Ground-state energy in the plane of matter with the exponential repulsion exp(−2r)

Identical classical particles lie in the plane at mean density 1, with the pair energy v(r) = exp(−2r). Bound e₀, the infimum of the energy per particle e over all periodic configurations, with any cell and any number of particles in it.

Bounds are rounded outwards (lower ones down, upper ones up). Gaps come from the printed bounds.

The potential is a mixture of Gaussians, v = ∫ exp(−τr²) dμ with dμ = exp(−1/τ) dτ/√(πτ³). Each is positive and has a positive transform, so it contributes at least the larger of 0 and [(π/τ) − 1]/2. So split v at τ = π into the narrow part s and the wide part w, with ŵ(k) = ∫₀^π (π/τ) exp(−π²k²/τ) dμ. Poisson summation gives
e = b + ½ Σ n s(r) + ½ Σ m ŵ(k),
where n is the mean number of partners at distance r, m ≥ 0 is the Bragg intensity at |k| > 0 (1 for each reciprocal vector of a lattice), and transforms use exp(−2πik·x). Both sums are nonnegative, as in Onsager's argument, so e₀ ≥ b = [ŵ(0) − w(0)]/2 ≈ (1.3948676 − 0.4249375)/2, which rounds down to 0.4849650.

Crystals, with both sums taken over all shells and their tails bounded:
crystal | first two r (n) | ½ Σ n s | first two k (m) | ½ Σ m ŵ | e, at most
triangular | 1.075 (6), 1.861 (6) | 0.0039633 | 1.075 (6), 1.861 (6) | 0.0052162 | 0.494145
square | 1 (4), 1.414 (4) | 0.0049291 | 1 (4), 1.414 (4) | 0.0066714 | 0.496566
honeycomb | 0.877 (3), 1.52 (6) | 0.0091394 | 0.76 (1.5), 1.316 (6) | 0.0165054 | 0.510610
kagome | 0.931 (4), 1.612 (4) | 0.0082040 | 0.62 (0.67), 1.075 (0.67) | 0.0208353 | 0.514005
Carried to more digits, the first has e ≤ 0.494144620917.

The sums can't both be small. For any radial Schwartz function g, Σ n g(r) − Σ m ĝ(k) = ĝ(0) − g(0), so g ≤ s and ĝ ≥ −ŵ give Cohn and Kumar's bound e₀ ≥ b + [ĝ(0) − g(0)]/2. One shell, the same in r and k, satisfies this identity for every cubic in x = πr² times e⁻ˣ if 2x² − 9x + 6 = 0 and n = m = eˣ/(2x − 1). The larger root is x = 3.686, so r = 1.0832 and n = 6.260. A cubic can thus gain at most (6.260/2)(0.001230 + 0.001613), which rounds up to 0.00890. With x = πr² and y = πk², the transform takes x, x², x³ times e⁻ˣ to 1 − y, 2 − 4y + y², 6 − 18y + 9y² − y³ times e⁻ʸ. So
g = (−0.02055 + 0.007391x + 0.01428x² − 0.003029x³) e⁻ˣ has
ĝ = (−0.002773 − 0.009989y − 0.012981y² + 0.003029y³) e⁻ʸ.
Interval arithmetic proves both inequalities for this pair, which gains 0.0088885: e₀ ≥ 0.49385.

Optimized polynomials, verified in the same way. Gaps are relative to the correlation energy, 0.2913, by which the upper bound undercuts the 0.7854 of uncorrelated particles. The shells (uncertified) are the first with a weight over 0.001 in the relaxed optimum, the cheapest n, m ≥ 0 that obey Poisson's formula to that degree. No configuration need have them.
degree | r (n) | k (m) | lower bound | gap | seconds
3 | 1.083 (6.26) | 1.083 (6.26) | 0.493863 | 0.097% | 0.06
7 | 1.075 (6.03), 1.92 (9.31) | 1.075 (6.03), 1.92 (9.31) | 0.4941167 | 0.0096% | 0.08
11 | 1.075 (6.01), 1.884 (7.32) | 1.075 (6.01), 1.884 (7.32) | 0.49413622 | 0.0029% | 0.1
19 | 1.075 (6), 1.861 (6) | 1.075 (6), 1.861 (6) | 0.494144603 | 6.2×10⁻⁶% | 0.2
31 | 1.075 (6), 1.861 (6) | 1.075 (6), 1.861 (6) | 0.494144620877 | 1.4×10⁻⁸% | 0.4
So 0.494144620877 ≤ e₀ ≤ 0.494144620917.

With the g of degree 31, Σ n (s − g) is at most twice the gap of 4.0×10⁻¹¹ in any configuration at least as good as the best crystal here. For r ≤ 0.85, s − g ≥ 0.0036, so a particle averages at most 2.3×10⁻⁸ partners there, where an ideal gas has 2.3. For r ≤ 0.95, s − g ≥ 0.00076, so a particle averages at most 1.1×10⁻⁷ partners there, where an ideal gas has 2.8. For 1.25 ≤ r ≤ 1.55, s − g ≥ 0.00015, so a particle averages at most 5.4×10⁻⁷ partners there, where an ideal gas has 2.6.